Temple's bound with a proved gap for a C₈H₄ hydrocarbon with one triangle, one square and one pentagon in the Hubbard model

The molecule is C₈H₄, with the SMILES C1=CC2=C1C=C1C=C12. Its eight carbons, numbered in that order, have one π orbital each, and the 10 bonds are 1–2–…–8, 1–4, 3–8 and 6–8. The Hamiltonian is H = −t Σ hᵢⱼ + U Σ nᵢ↑nᵢ↓, where hᵢⱼ = Σσ (c†ᵢσ cⱼσ + h.c.) hops along a bond. Here t = 1 and U = 0.5, so energies are in units of t.

With eight π electrons and total spin 0, this finite lattice model has 1,764 multiplets, with energies E₀ ≤ E₁ ≤ …. We bound E₀ from both sides, using only products of the Hamiltonian with vectors.

Bounds are rounded outwards: lower ones (including Temple's ρ) down, and upper ones (the mean energies) up. Differences and percentages come from the printed numbers.

Temple's inequality says that a state with mean energy m and variance σ² gives E₀ ≥ m − σ²/(ρ − m), provided that m < ρ ≤ E₁. It follows from ⟨(H − E₀)(H − ρ)⟩ ≥ 0. A Ritz value for E₁ is an upper bound, so it can't serve as ρ. But the repulsion is positive, so no level Eⱼ falls as U grows, and at U = 0 all are known. The Hückel levels are −2.5938, −1.7798, −0.8870, −0.1541, 0.3841, 1.0880, 1.6630 and 2.2797. Listing their occupations from the lowest up, the free singlets begin:

level | occupations | energy
E₀ | 2222 | −10.8294
E₁ | 22211 | −10.2912
E₂ | 22202 | −9.7530
E₃ | 222101 | −9.5873
E₄ | 22121 | −9.5583
E₅ | 222011 | −9.0491

The free E₁ gives ρ = −10.292, but at U = 0.5 the best trial state has m = −9.8386337, which is above it. So start from E₅ ≥ −9.050 and raise U in steps, with the start and the steps planned from the numerical low spectrum up to the final U. Eⱼ ≥ x means that at most j levels lie below x, so finding i of them in a window under x leaves at most j − i below the window, there and at all larger U. Residuals verify each value to 10⁻⁴ (0.01 s in all, without the planning).

U | known | eigenvalues found below that | conclusion
0.2 | E₅ ≥ −9.050 | −9.1297, −9.1846 | E₃ ≥ −9.185
0.25 | E₃ ≥ −9.185 | −9.2318 | E₂ ≥ −9.232
0.5 | E₂ ≥ −9.232 | −9.2911 | E₁ ≥ −9.292

So ρ = −9.292 is valid at U = 0.5, whereas such a chain from E₂ or E₃ is estimated to end near −9.78 or −9.68. The trial states are Lanczos vectors grown from the free ground singlet, which has Σ⟨nᵢ↑nᵢ↓⟩ = 0.370 + 0.206 + 0.433 + 0.236 + 0.283 + 0.189 + 0.151 + 0.193 = 2.061, and so m ≈ −10.8294 + 0.5×2.061. The tridiagonal matrix begins with −9.80, −4.32, −4.14, −2.94, −0.09 on its diagonal and 0.42, 2.03, 2.90, 4.11 beside it. Lehmann's bound is Temple's for the vector of the same Krylov space that makes it highest. Widths are shares of the 0.0396 that m gains in all.

Lanczos steps | m ≥ E₀ | σ² | ρ − m | Temple | width | Lehmann | width
0 | −9.799 | 0.1726 | 0.507 | −10.14 | 861% | −10.14 | 861%
1 | −9.8306 | 0.0234 | 0.5386 | −9.875 | 112% | −9.869 | 97%
2 | −9.8353 | 0.00803 | 0.5433 | −9.851 | 40% | −9.846 | 27%
3 | −9.8369 | 0.00502 | 0.5449 | −9.8462 | 23% | −9.8414 | 11%
4 | −9.8377 | 0.00242 | 0.5457 | −9.8422 | 11% | −9.8398 | 5.3%
6 | −9.838344 | 0.000852 | 0.546344 | −9.8400 | 4.2% | −9.83887 | 1.3%
8 | −9.838525 | 0.000271 | 0.546525 | −9.83903 | 1.3% | −9.83868 | 0.39%
10 | −9.838597 | 0.000125 | 0.546597 | −9.83883 | 0.59% | −9.838641 | 0.11%
12 | −9.838626 | 0.000037 | 0.546626 | −9.838694 | 0.17% | −9.838636 | 0.025%
15 | −9.8386337 | 0.0000027 | 0.5466337 | −9.838639 | 0.013% | −9.838635 | 0.0033%

Taking E₀ ≈ −9.8386337, after no steps the upper bound is off by 0.040 and Temple's by 0.30. The inequality allows the admixed states to sit at ρ, 0.547 above E₀, while their typical excitation energy σ²/(m − E₀) is 0.1726/0.040 ≈ 4.3. Temple's last bound is −9.838639, and Lehmann's best gives −9.838635 ≤ E₀ ≤ −9.8386337. This singlet is nondegenerate, with the next at least 0.5466337 higher.